Bounds from the relative motion of a pair: 3 bosons in a 2D trap at coupling 7

In the 2D continuum and in oscillator units, 3 bosons have H = Σ (pᵢ² + rᵢ²)/2 + Σ 7/rᵢⱼ, with three pairs. Bound the lowest energy E.

Final and intermediate bounds are rounded outwards (lower ones down, upper ones up), with their coefficients rounded in the safe direction. Gaps come from the printed bounds.

1. Hall and Post's identity. Σ pᵢ² = ((Σ pᵢ)² + Σ (pᵢ − pⱼ)²)/3, and the same holds for positions. So H is the centre of mass, at 1, plus 2/3 of a sum over pairs of h = −∇² + r²/4 + 21/(2r).

2. The pair. If φu > 0 and Q = r(h − ε)(φu)/φ ≥ 0, then h ≥ ε at that angular momentum, by Barta's inequality. The polynomial u is the series solution of Q = 0, cut off and rounded down.
ε = 6.0, φ = exp(−0.08r²): Q = −ru″ − (1 − 0.32r²)u′ + (10.5 − 5.68r + 0.2244r³)u.
Then u = 1 + 10r gives Q ≥ 0.5 + 99.3r − 53.6r² + 0.224r³ + 2.24r⁴ ≥ r(r − 2.792)²(12.732 + 2.24r), term by term.
ε = 6.26, φ = exp(−0.155r²): Q = −ru″ − (1 − 0.62r²)u′ + (10.5 − 5.64r + 0.1539r³)u.
Then u = 1 + 10.5r + 26.15r² gives Q ≥ 0.01r + 221.86r² − 114.91r³ + 1.6159r⁴ + 4.0244r⁵ ≥ r²(r − 2.955)²(25.400 + 4.0244r), term by term.
ε = 6.39, φ = exp(−0.185r²): Q = −ru″ − (1 − 0.74r²)u′ + (10.5 − 5.65r + 0.1131r³)u.
Then u = 1 + 10.5r + 26.1r² + 24.7r³ gives Q ≥ 0.2r + 0.195r² + 150.6r³ − 83.54r⁴ + 2.951r⁵ + 2.793r⁶ ≥ r³(r − 2.83)²(18.75 + 2.793r), term by term.
ε = 6.52, φ = exp(−0.23r²): Q = −ru″ − (1 − 0.92r²)u′ + (10.5 − 5.6r + 0.0384r³)u.
Then u = 1 + 10.5r + 26.16r² + 25.06r³ + 10.30r⁴ gives Q ≥ 0.01r + 0.0068r³ + 37.382r⁴ − 18.772r⁵ + 0.96230r⁶ + 0.39552r⁷ ≥ r⁴(r − 3.25)²(3.533 + 0.39552r), term by term.
The first polynomial gives E ≥ 1 + 2·6.0 = 13, and the last E ≥ 1 + 2·6.52 = 14.04.

3. A trial state. With all 3 in exp(−r²/2), the relative motion has the oscillator energy 2, half of it kinetic, and Σ⟨1/rᵢⱼ⟩ = 3·√(π/2) ≤ 3.7600.

4. The upper bound. Stretching only the relative coordinates by t gives ⟨H⟩ ≤ 1 + 1/t² + t² + 26.32/t. At t = 2.4, E ≤ 17.901.

Result: 14.04 ≤ E ≤ 17.901. Relative to the trial energy's rise above the free level, 17.901 − 3 = 14.901, the gaps are 32.9% (first polynomial) and 25.9% (last polynomial). The pair's numerical solution, which guided each ε, would raise 14.04 to 14.133 (uncertified).

Second case. 3 bosons have H = Σ (pᵢ² + rᵢ²)/2 + Σ 10/rᵢⱼ, with three pairs.

1. Hall and Post's identity. Σ pᵢ² = ((Σ pᵢ)² + Σ (pᵢ − pⱼ)²)/3, and the same holds for positions. So H is the centre of mass, at 1, plus 2/3 of a sum over pairs of h = −∇² + r²/4 + 15/r.

2. The pair.
ε = 7.5, φ = exp(−0.075r²): Q = −ru″ − (1 − 0.3r²)u′ + (15 − 7.2r + 0.2275r³)u.
Then u = 1 + 15r gives Q ≥ 217.8r − 103.5r² + 0.2275r³ + 3.412r⁴ ≥ r(r − 3.16)²(21.79 + 3.412r), term by term.
ε = 7.7, φ = exp(−0.13r²): Q = −ru″ − (1 − 0.52r²)u′ + (15 − 7.18r + 0.1824r³)u.
Then u = 1 + 15r + 54.4r² gives Q ≥ 0.22r + 716.1r² − 333.9r³ + 2.736r⁴ + 9.922r⁵ ≥ r²(r − 3.259)²(67.407 + 9.922r), term by term.
ε = 7.97, φ = exp(−0.2r²): Q = −ru″ − (1 − 0.8r²)u′ + (15 − 7.17r + 0.09r³)u.
Then u = 1 + 15r + 54.4r² + 80.0r³ + 56.0r⁴ gives Q ≥ 0.23r + 0.45r² + 1.082r³ + 459.7r⁴ − 217.5r⁵ + 7.2r⁶ + 5.04r⁷ ≥ r⁴(r − 3.35)²(40.96 + 5.04r), term by term.
ε = 8.078, φ = exp(−0.24r²): Q = −ru″ − (1 − 0.96r²)u′ + (15 − 7.118r + 0.0196r³)u.
Then u = 1 + 15r + 54.4r² + 80.4r³ + 57.7r⁴ + 21.0r⁵ + 3.52r⁶ gives Q ≥ 0.282r + 0.03r² + 0.0484r³ + 0.0588r⁴ + 0.2056r⁵ + 5.697r⁶ − 3.650r⁷ + 0.4116r⁸ + 0.06899r⁹ ≥ r⁶(r − 2.66)²(0.7786 + 0.06899r), term by term.
The first polynomial gives E ≥ 1 + 2·7.5 = 16, and the last E ≥ 1 + 2·8.078 ≥ 17.15.

3. A trial state. As in the last case.

4. The upper bound. Stretching only the relative coordinates by t gives ⟨H⟩ ≤ 1 + 1/t² + t² + 37.6/t. At t = 2.7, E ≤ 22.36.

Result: 17.15 ≤ E ≤ 22.36. Relative to the trial energy's rise above the free level, 22.36 − 3 = 19.36, the gaps are 32.9% (first polynomial) and 26.9% (last polynomial). The pair's numerical solution would raise 17.15 to 17.20 (uncertified).

Third case. 3 bosons have H = Σ (pᵢ² + rᵢ²)/2 + Σ 20/rᵢⱼ, with three pairs.

1. Hall and Post's identity. Σ pᵢ² = ((Σ pᵢ)² + Σ (pᵢ − pⱼ)²)/3, and the same holds for positions. So H is the centre of mass, at 1, plus 2/3 of a sum over pairs of h = −∇² + r²/4 + 30/r.

2. The pair.
ε = 11.6, φ = exp(−0.05r²): Q = −ru″ − (1 − 0.2r²)u′ + (30 − 11.4r + 0.24r³)u.
Then u = 1 + 30r gives Q ≥ 888r − 336r² + 0.24r³ + 7.2r⁴ ≥ r(r − 3.94)²(56.97 + 7.2r), term by term.
ε = 11.9, φ = exp(−0.11r²): Q = −ru″ − (1 − 0.44r²)u′ + (30 − 11.46r + 0.2016r³)u.
Then u = 1 + 30r + 222r² + 703r³ gives Q ≥ 0.54r + 2.4r² + 18740r³ − 7123r⁴ + 44.75r⁵ + 141.7r⁶ ≥ r³(r − 3.990)²(1175.5 + 141.7r), term by term.
ε = 12.20, φ = exp(−0.19r²): Q = −ru″ − (1 − 0.76r²)u′ + (30 − 11.44r + 0.1056r³)u.
Then u = 1 + 30r + 222r² + 704r³ + 1180r⁴ + 1150r⁵ + 683r⁶ gives Q ≥ 0.56r + 3.6r² + 37.86r³ + 204.5r⁴ + 23.44r⁵ + 11770r⁶ − 4575r⁷ + 121.4r⁸ + 72.12r⁹ ≥ r⁶(r − 4.072)²(708.74 + 72.12r), term by term.
The first polynomial gives E ≥ 1 + 2·11.6 = 24.2, and the last E ≥ 1 + 2·12.20 = 25.4.

3. A trial state. As in the last case.

4. The upper bound. Stretching only the relative coordinates by t gives ⟨H⟩ ≤ 1 + 1/t² + t² + 75.2/t. At t = 3.4, E ≤ 34.77.

Result: 25.4 ≤ E ≤ 34.77. Relative to the trial energy's rise above the free level, 34.77 − 3 = 31.77, the gaps are 33.3% (first polynomial) and 29.5% (last polynomial). The pair's numerical solution would raise 25.4 to 25.71 (uncertified).